Closed-walk bounds for the Γ-matrix Kitaev model on the bilayer maple-leaf lattice, K = (3, 3, 1, 2)

Eight-level systems, each with seven anticommuting Hermitian matrices Γ that square to 1, sit on the infinite bilayer maple-leaf lattice. Its 2D cell has twelve sites (A1 to A12), and A10(0,−1) is A10 shifted by (0,−1) cells. Each cell's 36 bonds form four symmetry classes:
class 1, K₁ = 3: A1–A2, A1–A4, A2–A4, A3–A5, A3–A10, A5–A10, A6–A9, A6–A12, A7–A8, A7–A11, A8–A11, A9–A12 (in a layer, making triangles)
class 2, K₂ = 3: A1–A10(0,−1), A2–A5(1,0), A3–A4, A6–A11, A7–A9(−1,0), A8–A12(0,1) (in a layer, making dimers)
class 3, K₃ = 1: A1–A3(0,−1), A1–A5(1,0), A2–A3, A2–A10(1,0), A4–A5, A4–A10(0,−1), A6–A7, A6–A8(0,−1), A7–A12(−1,0), A8–A9(−1,0), A9–A11, A11–A12(0,1) (in a layer, making hexagons)
class 4, K₄ = 2: A1–A12, A2–A9, A3–A11, A4–A6, A5–A7, A8–A10 (rungs, making dimers)
A site uses a different Γ for each of its bonds in H = Σ K ΓᵢΓⱼ. Bound the ground-state energy per site, e, without assuming a flux sector.

Bounds are rounded outwards (lower ones down, upper ones up), and any percentage after “over” down. Gaps come from the printed bounds.

Kitaev's mapping turns H into free Majorana fermions with conserved bond signs uᵢⱼ = −uⱼᵢ = ±1. For the best signs, e = −⟨|ε|⟩/2, averaged over the eigenvalues ε of Mᵢⱼ = iKuᵢⱼ. Row sums show |ε| ≤ 13. The moments μₙ = ⟨εⁿ⟩ count closed walks, and odd loops cancel against their reverses. Let w₁, w₂, w₃, w₄, w₅ be the mean product of iu around these loops, from −1 (π flux) to 1:
w₁: A1–A2–A3–A4, twelve squares a cell
w₂: A1–A2–A9–A12, six squares a cell
w₃: A3–A4–A6–A11, three squares a cell
w₄: A2–A3–A5–A4, six squares a cell
w₅: A2–A3–A11–A9, six squares a cell
With ΣK² = 33 at A1,
  μ₂ = 33
  μ₄ = 1917 + 216w₁ + 144w₂ + 72w₃ + 36w₄ + 16w₅
  μ₆ = 130569 + 30780w₁ + 22896w₂ + 11448w₃ + 5562w₄ + 2928w₅ + 17468v
where −1 ≤ v ≤ 1 averages the 204 further loops a cell that 6 steps can trace.

Cauchy–Schwarz gives e ≥ −√μ₂/2 ≥ −2.8723. An even polynomial that touches t = |ε| from above at 5 and 8 uses more:
  334400 + 26601t² − 218t⁴ + t⁶ − 175760t = (t − 5)²(t − 8)²(209 + 26t + t²) ≥ 0.
Averaging gives 175760⟨|ε|⟩ ≤ 924896 − 16308w₁ − 8496w₂ − 4248w₃ − 2286w₄ − 560w₅ + 17468v, which is at most 974262, at w₁ = −1, w₂ = −1, w₃ = −1, w₄ = −1, w₅ = −1 and v = 1. So e ≥ −487131/175760 > −2.7716.

For a trial sector, take u = 1 along each bond as listed, but −1 on A2–A4, A6–A9, A7–A8, A2–A10(1,0), A4–A10(0,−1), A6–A7, A8–A9(−1,0), A9–A11 and A8–A10, repeated in every cell. Then w₁ = −1, w₂ = −1, w₃ = −1, w₄ = −1 and w₅ = −1, and this sector has μ₄ = 1433 and μ₆ = 68375. Hölder's inequality gives e ≤ −√(μ₂³/μ₄)/2 ≤ −2.5039, and polynomials under |ε| of degree 8 and 60 give −2.6620 and −2.7220. An uncertified band sum is −2.7221.

Any even polynomial above |ε| on [0, 13] bounds e from below once every loop is given its worst flux. A linear program picks one of each degree, and Sturm's theorem checks it. The last two columns describe the uncertified optimum, and like the gap they use the loop relations.
degree | loop types | e ≥ | with loop relations | relative gap to −2.7220 | touches at t | w₁, w₂, w₃, w₄
2 | 0 | −2.8723 | −2.8723 | 5.5% | 5.7 | –
4 | 5 | −2.8284 | −2.8284 | 3.9% | 5.5, 13.0 | −1, −1, −1, −1
6 | 30 | −2.7688 | −2.7339 | 0.44% | 3.7, 7.2 | −0.95, −0.95, −0.95, −0.95
8 | 224 | −2.7688 | −2.7301 | 0.30% | 3.4, 7.0, 13.0 | −1, −1, −1, −1
The 3035 loop relations at degree 8 are among the linear inequalities that follow when two loops' signs fix that of a third.

The best lower bound is the table's entry for degree 8 with loop relations, from a separate polynomial that isn't printed. So −2.7301 ≤ e ≤ −2.7220. At degree 8 with the loop relations, w₁ ≥ −0.83 would force e ≥ −2.7218, so over 91% of those squares have π flux; and w₂ ≥ −0.81 would force e ≥ −2.7216, so over 90% of those squares have π flux; and w₃ ≥ −0.79 would force e ≥ −2.7219, so over 89% of those squares have π flux. Only w₁, w₂ and w₃ were tested in this way.